A bulk donor with Weyl spin–orbit coupling

In effective atomic units, H = ½p² + 0.6σ·p − 1/r, with Pauli matrices σ. Enclose E, the lowest level with total angular momentum J = 1/2, in the 3D continuum.

Bounds are rounded outwards (lower ones down, upper ones up), and each ε up to which W ≥ 0 is proved is rounded down. Gaps and percentages come from the printed numbers.

Without the attraction, H₀ has the lowest band ½p² − √((0.6p_x)² + (0.6p_y)² + (0.6p_z)²). Its minimum is at |p| = 0.6, where the energy is E₀ = −0.6²/2 = −0.18.

Absorbing the coupling into a matrix gauge field costs at most (0.36 + 0.36 + 0.36)/2, so the diamagnetic inequality gives E ≥ −0.5 − 0.54 = −1.04. Giving 0.31p² to the attraction puts its lowest level in this sector, n = 1, at −0.5/0.62. Then the band of H₀ − 0.31p² starts at −0.6²/0.76 = −9/19. Together, E ≥ −1.2802. From above, the trial function e^(−λr) with nℓ = 1s has ⟨H⟩ = 0.5λ² − λ, and λ = 1 gives E ≤ −0.5.

To prove E ≥ ε, show that H − ε has no negative eigenvalue. For a share t of the kinetic energy, write H − ε = [t(p² + λ²)/2 − 1/r] + W. The bracket is diagonal in the Sturmians, which are Coulomb functions with the common exponent λ and ⟨1/r⟩ = 1, here times i^ℓ. Its entries are tλn − 1, with n = radial nodes + ℓ + 1, so only the first few are negative. If W ≥ 0, then W ≥ WP(PWP)⁻¹PW for any projector P (Aronszajn), and with P on a few Sturmians that leaves a finite matrix. For one function φ, with w = ⟨s, Wφ⟩ on each Sturmian s, the determinant changes sign, so that one negative eigenvalue is lifted, if ⟨φ, Wφ⟩ + Σw²/(tλn − 1) < 0. Sturmians left out of a table have w = 0.

Take t = 0.593, λ = 1.3 and ε = −0.948. Then the band of H₀ − 0.2965p² starts at −0.6²/0.814 = −180/407. That is at least ε + tλ²/2 = −0.446915, so W ≥ 0. For the single Sturmian φ with nℓ = 1s,
  Wφ = [0.5291/r + 0.103 + 0.6σ·p]φ.
The table has each operator's element between s and φ at λ = 1. By scaling, w is their sum with the weights 0.103/1.3 ≈ 0.079231 and 0.6, plus 0.5291 for s = φ.
s (nℓ) | overlap | σ·p | w | tλn − 1 | w²/(tλn − 1)
1s | 1 | 0 | 0.6083 | −0.2291 | −1.615
2s | −√2/2 | 0 | −0.05602 | 0.5418 | 0.0058
2p | 0 | −√6/2 | −0.7348 | 0.5418 | 0.9966
The last column and ⟨φ, Wφ⟩ = 0.6083 add up to −0.0043 < 0. That lifts the bracket's only negative entry, so E ≥ −0.948.

A mixture φ = Σ c·s does better, at t = 0.48, λ = 1.5 and ε = −0.896. Then the band of H₀ − 0.24p² starts at −0.6²/1.04 = −9/26. That covers ε + tλ²/2 = −0.356. With ⟨X⟩ for ⟨s, Xφ⟩ at λ = 1.5,
  w = ⟨s, Wφ⟩ = 0.78·n·c − 0.229⟨1⟩ + 0.6⟨σ·p⟩.
s (nℓ) | c | ⟨1⟩ | ⟨σ·p⟩ | w | tλn − 1 | w²/(tλn − 1)
1s | 20 | 14.2761 | −11.0227 | 5.7172 | −0.28 | −116.74
2s | −2 | −11.2783 | 1.73205 | 0.50196 | 0.44 | 0.573
2p | 9 | 12.667 | −25.202 | −3.9819 | 0.44 | 36.035
3s | −1 | −0.36701 | 6.3640 | 1.5624 | 1.16 | 2.1044
3p | −1 | −8.0000 | 3.4641 | 1.5705 | 1.16 | 2.1263
4s | 0 | 1.15470 | −1.22474 | −0.99927 | 1.88 | 0.531
4p | 0 | 1.0541 | 2.2361 | 1.1003 | 1.88 | 0.644
Here Σ cw = 74.37 and the last column sums to −74.73. Their total is negative, so E ≥ −0.896.

Now P takes all Sturmians with n ≤ N. The upper bound is Rayleigh–Ritz's in the same shells, with its own λ, and both are checked in interval arithmetic.
N | functions | λ | t | lower | upper | gap/binding | seconds, given λ
1 | 1 | 1.4 | 0.552 | −0.944 | −0.50 | 0.62 | 0.008
2 | 3 | 1.3 | 0.569 | −0.8994 | −0.879 | 0.029 | 0.009
3 | 5 | 1.3 | 0.566 | −0.89394 | −0.8915 | 0.0034 | 0.009
5 | 9 | 1.3 | 0.566 | −0.8934464 | −0.893431 | 2.2e-5 | 0.009
7 | 13 | 1.3 | 0.56 | −0.893443535 | −0.893443459 | 1.1e-7 | 0.008
The binding energy obeys 0.713443459 ≤ E₀ − E ≤ 0.713443535, and relative gaps use its lower end. The earlier lower bounds fall short of the best upper one by 21% (diamagnetic inequality), 54% (shared kinetic energy), 7.6% (one-function projection) and 0.36% (mixture).

Perturbation theory from −1/2 adds −0.54 (ℓ = 1) at second order. Its total, −1.040, is below the best lower bound by 21% of the binding energy.

At N = 5 and λ = 1.3, a small t leaves more Sturmians with tλn < 1, and a large t makes W ≥ 0 fail sooner:
t | 1/(tλ) | W ≥ 0 is proved up to ε = | lower
0.06 | 12.8 | −0.2422 | none found
0.1 | 7.69 | −0.2845 | none found
0.3 | 2.56 | −0.5107 | −0.893479
0.566 | 1.36 | −0.8931 | −0.8934464
0.78 | 0.986 | −1.4773 | −1.478

The best Ritz function's moments (uncertified), with the first trial's in brackets, are ⟨1/r⟩ ≈ 1.13 (1.00), ⟨r⟩ ≈ 1.28 (1.50) and ⟨σ·p⟩ ≈ −1.10 (0). The weights of ℓ = 0 and 1 are 0.7066 and 0.2934.

Varying a factor on the coupling:
factor | E₀ | binding at least | at most
0.3 | −0.0162 | 0.52972 | 0.52973
0.7 | −0.0882 | 0.62641 | 0.62642
1 | −0.18 | 0.71344 | 0.71345
1.4 | −0.3528 | 0.83362 | 0.83363

The sector's lowest level of H + gσ·p is concave in g, and its slope is the mean ⟨σ·p⟩. So the chords between lower bounds at ±g and E ≤ −0.893443459 enclose that mean.
g | lower at g | lower at −g | mean ≥ | ≤
0.2 | −1.133538550 | −0.697181566 | −1.21 | −0.98
0.02 | −0.915575496 | −0.871744724 | −1.107 | −1.084
0.002 | −0.895637331 | −0.891254071 | −1.0970 | −1.0946